Hydrogen in a lens-shaped cavity and an electric field

Hard paraboloids keep an electron to r + z < 2 and r − z < 6, with H = −½∇² − 1/r − 0.2z, in atomic units. Enclose E, the lowest level with L_z = 2, in the 3D continuum.

Bounds are rounded outwards (lower ones down, upper ones up), as are the least and greatest ratios before they are added. Gaps come from the printed numbers.

The cavity runs from z = −3 to 1, so the free atom gives E ≥ −1/18 − 0.2.

With ξ = r + z, η = r − z and ψ = (x + iy)² f(ξ)g(η), r(H − ε)ψ/ψ = α(ξ) + β(η) − 1, where
  αf = −ξf″ − 3f′ + (−0.05ξ² − ½εξ)f,
  βg = −ηg″ − 3g′ + (0.05η² − ½εη)g.
For positive f and g that vanish at the wall, min α + min β ≥ 1 proves E ≥ ε, and max α + max β ≤ 1 proves E ≤ ε, since (H − ε)ψ/ψ then has one sign (Barta). Put ξ = 2t in f and η = 6t in g, with derivatives in t from now on. When a quotient's numerator and denominator are expanded in t^j(1 − t)^(n − j), it is a weighted mean of the ratios of their coefficients.

At ε = 1.8:
  αf = −½t f″ − 1.5f′ − (1.8t + 0.2t²)f, and a finite α needs f″(1) = −3f′(1),
  f = (1 − t)(5 − 3t) = 5 − 8t + 3t²,
  α = (12 − 9t + 4.4t² + 0.6t³)/(5 − 3t),
  with ratios 12/5 ≈ 2.400, 27/12 ≈ 2.250, 22.4/9 ≈ 2.489, 8/2 ≈ 4.000.
  15βg = −2.5t g″ − 7.5g′ − (81t − 27t²)g, and a finite β needs g″(1) = −3g′(1),
  g = (1 − t)(2 + 3t − t² − 4t³ + 2t⁴) = 2 + t − 4t² − 3t³ + 6t⁴ − 2t⁵,
  β = (−7.5 − 89.5t − 4t² − 13t³ + 297t⁴ − 270t⁵ + 54t⁶)/[15(2 + 3t − t² − 4t³ + 2t⁴)],
  with ratios −7.5/30 ≈ −0.250, −134.5/225 ≈ −0.598, −564/660 ≈ −0.855, −1074/930 ≈ −1.155, −773.5/660 ≈ −1.172, −223.5/225 ≈ −0.993, −33/30 ≈ −1.100.
Since 2.25 − 1.18 > 1, E ≥ 1.8.

At ε = 2.3:
  αf = −½t f″ − 1.5f′ − (2.3t + 0.2t²)f,
  f = (1 − t)(16 − 9t − 3t² + 2t³) = 16 − 25t + 6t² + 5t³ − 2t⁴,
  α = (37.5 − 23.3t − 6.5t² + 8.7t³ − 4t⁴ − 0.4t⁵)/(16 − 9t − 3t² + 2t³),
  with ratios 37.5/16 ≈ 2.3438, 164.2/71 ≈ 2.3127, 275.3/121 ≈ 2.2752, 224.4/99 ≈ 2.2667, 88.2/39 ≈ 2.2615, 12/6 ≈ 2.0000.
  6βg = −t g″ − 3g′ − (41.4t − 10.8t²)g,
  g = (1 − t)(1 + 6t + 11t² − 22t³ + 8t⁴) = 1 + 5t + 5t² − 33t³ + 30t⁴ − 8t⁵,
  β = (−15 − 96.4t + 202.4t² − 670.6t³ + 1029.6t⁴ − 568.8t⁵ + 86.4t⁶)/[6(1 + 6t + 11t² − 22t³ + 8t⁴)],
  with ratios −15/6 ≈ −2.5000, −186.4/72 ≈ −2.5889, −504.6/336 ≈ −1.5018, −1125/612 ≈ −1.8382, −956.8/498 ≈ −1.9213, −283.8/180 ≈ −1.5767, −32.4/24 ≈ −1.3500.
Since 2.344 − 1.350 < 1, E ≤ 2.3.

Polynomials fitted to flatten α and β do better, and are checked exactly. Numerical solutions guide the fits and each ε. The ranges are taken at ε ≈ E, and gaps are relative to the rise 2.12 above the free level. Degree 2 gave no enclosure.
degree | range of α | range of β | lower | upper | relative gap | seconds
3 | 0.39 | 1.0 | 1.94 | 2.67 | 0.34 | 0.1
4 | 0.041 | 0.66 | 1.91 | 2.38 | 0.22 | 0.2
6 | 2.7e-4 | 0.047 | 2.049 | 2.073 | 0.011 | 0.1
8 | 9.3e-7 | 0.0015 | 2.05960 | 2.06038 | 3.7e-4 | 0.2
11 | 3.3e-10 | 5.1e-6 | 2.0599793 | 2.0599820 | 1.3e-6 | 0.2
15 | 5.5e-14 | 1.0e-9 | 2.05998064018 | 2.05998064071 | 2.5e-10 | 0.3
α and β approach the separation constants 2.386 and −1.386 (uncertified).

Varying the limit on r + z:
limit on r + z | lower | upper
1.4 | 2.922144 | 2.922145
1.8 | 2.291164 | 2.291165
2 | 2.059980 | 2.059981
2.8 | 1.430138 | 1.430139